Bounds on ground-state correlations in the Hubbard model with correlated hopping on the distorted diamond chain at n = 1

Spin-½ electrons move on an infinite one-dimensional lattice with sites A, B and C in each cell. Each cell's bonds, with the far end's cell offset in brackets, are of two types:
  α (strong sides): A–B, C–A(1), with t = 1, κ = 0.6
  β (weak sides): A–C, B–A(1), with t = 0.5, κ = 0.3
Coordination numbers are 4 for A, and 2 for B and C.

  H = Σ_bonds [−t T_ij + κ(X_ij + X_ji)] + Σ_sites U d_i,

with T_ij = Σ_σ (c†_iσ c_jσ + h.c.), n_i = n_i↑ + n_i↓, d_i = n_i↑ n_i↓ and X_ij = Σ_σ (c†_iσ c_jσ + h.c.) n_i,−σ. Here U = 2. There is n = 1 electron per site, and e is the ground-state energy per site. What can be proved about ⟨d(B0)⟩ and ⟨n(A0)⟩ and about other local means, in any ground state averaged over the translations and point symmetries of H? Sites are named by position, so B1 is site B of cell 1.

Bounds and proved ranges are rounded outwards (lower ends down, upper ends up). Percentages and ratios come from the printed numbers.

Averaging also over spin rotations changes none of the means bounded here. The state's expectation values (moments) have the given density, and obey four more kinds of constraint. Minimizing and maximizing a mean over all symmetric moments that do so is a semidefinite program, whose dual certifies the range.

Positivity: ⟨O†O⟩ ≥ 0 for every O on one bond, and for all linear combinations of the following. Operators are taken from windows: those of radius 0 to 2, counted in bonds, around the site A0 hold 1, 5 and 7 sites. The largest supplies c_i; b_i. That of radius 1 supplies S_i; {n_i, n_i²}; c_i c_i; c†_i c_j; c_i c_j; ñ_i c_j; S_i c_j; c†_i c_j c_j; S_i S_j; S_i c_l; S_i b_j. Here a pair i, j is a bond; l is two bonds from i; ñ_i = n_i − 1; b_iσ = (2n_i,−σ − 1)c_iσ; S is the spin. Adjoints and all spin components are included. Positivity is also imposed for all O on the sites A0 B0 C0 A1. These involve 849 moments and give e ≥ −0.1763.

Energy: a ground state lies below every trial state. Uncorrelated sites, filled at random so as to minimize just the on-site terms, have energy 0. A Hartree–Fock state (local spins up to 0.45, a net spin of 0.17 per site) gives e ≤ −0.1265. Matrix-product states of bond dimension 16 and 40 give e ≤ −0.1583 and −0.1585, the last with Sᶻ = 1/2 per cell. So the moments' energy is held below −0.1585.

Stationarity: ⟨[H, O]⟩ = 0 for every number-conserving O. A search among O of low degree gave eleven independent equations with no new moments, raising the bound to −0.1760. Of two simple examples, the one most violated without stationarity follows. We write S_ij = ½ c†_i σ c_j + h.c. (σ being the Pauli matrices) and R_kij = c†_k↑ c†_k↓ (c_i↓ c_j↑ + c_j↓ c_i↑) + h.c.
O = Σ_σ c†_iσ c_jσ − h.c., with i = B1, j = A1, gives after merging equivalent terms
  −2⟨n(A1)⟩ + 2.4⟨d(A1)⟩ + 2⟨n(B1)⟩ − 2.4⟨d(B1)⟩ − 2⟨X(A1,B1)⟩ + 2⟨X(B1,A1)⟩ + 0.5⟨T(B1,C1)⟩ − 0.3⟨X(B1,C1)⟩ − 0.5⟨T(A1,A2)⟩ + 0.3⟨X(A1,A2)⟩ + 0.5⟨T(B0,B1)⟩ − 0.3⟨X(B0,B1)⟩ + ⟨T(C0,B1)⟩ − 0.6⟨X(C0,B1)⟩ − 0.15⟨n(A1) T(B1,C1)⟩ + 0.6⟨S(A1)·S(B1,C1)⟩ − 0.3⟨R(A1,B1,C1)⟩ + 0.15⟨n(B1) T(A1,A2)⟩ − 0.6⟨S(B1)·S(A1,A2)⟩ + 0.3⟨R(B1,A1,A2)⟩ − 0.15⟨n(A1) T(B0,B1)⟩ + 0.6⟨S(A1)·S(B0,B1)⟩ − 0.3⟨R(A1,B0,B1)⟩ − 0.3⟨n(A1) T(C0,B1)⟩ + 1.2⟨S(A1)·S(C0,B1)⟩ − 0.6⟨R(A1,C0,B1)⟩ = 0.
Without stationarity, the moments found at the lowest and highest ⟨d(B0)⟩ make it −0.39 and 0.29.

Stability: the state is a ground state of H − μN for some chemical potential μ, so ⟨O†[H − μN, O]⟩ ≥ 0. This is imposed for linear combinations of one-site operators from the window of radius 1. Since μ is unknown, they have to conserve N. For Hermitian O it is the sum rule ⟨[O, [H, O]]⟩ ≥ 0, and with Y_ij = Σ_σ (c†_iσ c_jσ + h.c.)(n_i,−σ − n_j,−σ)²:
  O = d(B0) gives −0.3⟨X(A0,B0)⟩ + 0.1⟨X(B0,A0)⟩ + 0.3⟨Y(A0,B0)⟩ + 0.05⟨X(B0,A1)⟩ − 0.15⟨X(A1,B0)⟩ + 0.15⟨Y(B0,A1)⟩ ≥ 0;
  O = n(B0) gives ⟨T(A0,B0)⟩ − 0.6⟨X(A0,B0)⟩ − 0.6⟨X(B0,A0)⟩ + 0.5⟨T(B0,A1)⟩ − 0.3⟨X(B0,A1)⟩ − 0.3⟨X(A1,B0)⟩ ≥ 0.

The table has the proved ranges as constraints are added, and then as some are weakened again.
constraints | ⟨d(B0)⟩ | ⟨n(A0)⟩ | seconds
single bonds and energy | 0.000 to 0.434 | 0.361 to 1.482 | 0.1
positivity and energy | 0.023 to 0.173 | 0.791 to 1.104 | 6
+ stationarity | 0.035 to 0.160 | 0.847 to 1.053 | 6
+ stability | 0.035 to 0.160 | 0.847 to 1.053 | 6
all four, with the mean-field ceiling −0.1265 | 0.018 to 0.226 | 0.768 to 1.134 | 6
no energy ceiling | 0.000 to 0.676 | 0.092 to 1.926 | 7
no energy ceiling and no stability | 0.000 to 0.710 | 0.042 to 1.974 | 6
For ⟨d(B0)⟩, stationarity narrows the range by 17%. With no ceiling it is 5.4 times as wide. For ⟨n(A0)⟩, stationarity narrows the range by 34%. With no ceiling it is 8.9 times as wide, and there stability cuts 5.1% of the range.

With all constraints, and P_ij = c†_i↑ c†_i↓ c_j↓ c_j↑ + h.c., the proved ranges are these, beside uncertified values.
mean | bonds apart | proved range | best trial state | mean field
⟨n(A0)⟩ | 0 | 0.847 to 1.053 | 0.957 | 0.982
⟨n(B0)⟩ | 0 | 0.973 to 1.077 | 1.021 | 1.009
⟨d(B0)⟩ | 0 | 0.035 to 0.160 | 0.064 | 0.048
⟨d(A0)⟩ | 0 | 0.038 to 0.183 | 0.067 | 0.074
⟨T(A0,B0)⟩ | 1 | 0.607 to 1.049 | 0.935 | 0.736
⟨T(A0,C0)⟩ | 1 | −0.037 to 0.627 | 0.196 | 0.326
⟨T(B0,C1)⟩ | 2 | −1.136 to 1.033 | −0.010 | 0.001
⟨S(A0)·S(B0)⟩ | 1 | −0.415 to −0.166 | −0.391 | −0.236
⟨S(A0)·S(C0)⟩ | 1 | −0.296 to 0.161 | −0.082 | −0.195
⟨S(B0)·S(C0)⟩ | 2 | −0.434 to 0.206 | 0.128 | 0.207
⟨S(B0)·S(C1)⟩ | 2 | −0.624 to 0.220 | 0.109 | 0.206
⟨S(C0)·S(B1)⟩ | 2 | −0.393 to 0.215 | 0.197 | 0.207
⟨S(B0)·S(B1)⟩ | 2 | −0.497 to 0.214 | 0.123 | 0.206
⟨n(A0) n(B0)⟩ | 1 | 0.822 to 0.966 | 0.900 | 0.923
⟨n(A0) n(C0)⟩ | 1 | 0.855 to 1.036 | 0.972 | 0.977
⟨P(A0,C0)⟩ | 1 | −0.033 to 0.074 | 0.006 | 0.013

The sign of the spin correlation is antiferromagnetic for ⟨S(A0)·S(B0)⟩, and left open for ⟨S(A0)·S(C0)⟩, ⟨S(B0)·S(C0)⟩, ⟨S(B0)·S(C1)⟩, ⟨S(C0)·S(B1)⟩ and ⟨S(B0)·S(B1)⟩. The ranges exclude the mean-field value of ⟨S(B0)·S(C0)⟩. The energy itself is known to 11% of the 0.1585 gained over the uncorrelated sites: −0.1760 ≤ e ≤ −0.1585.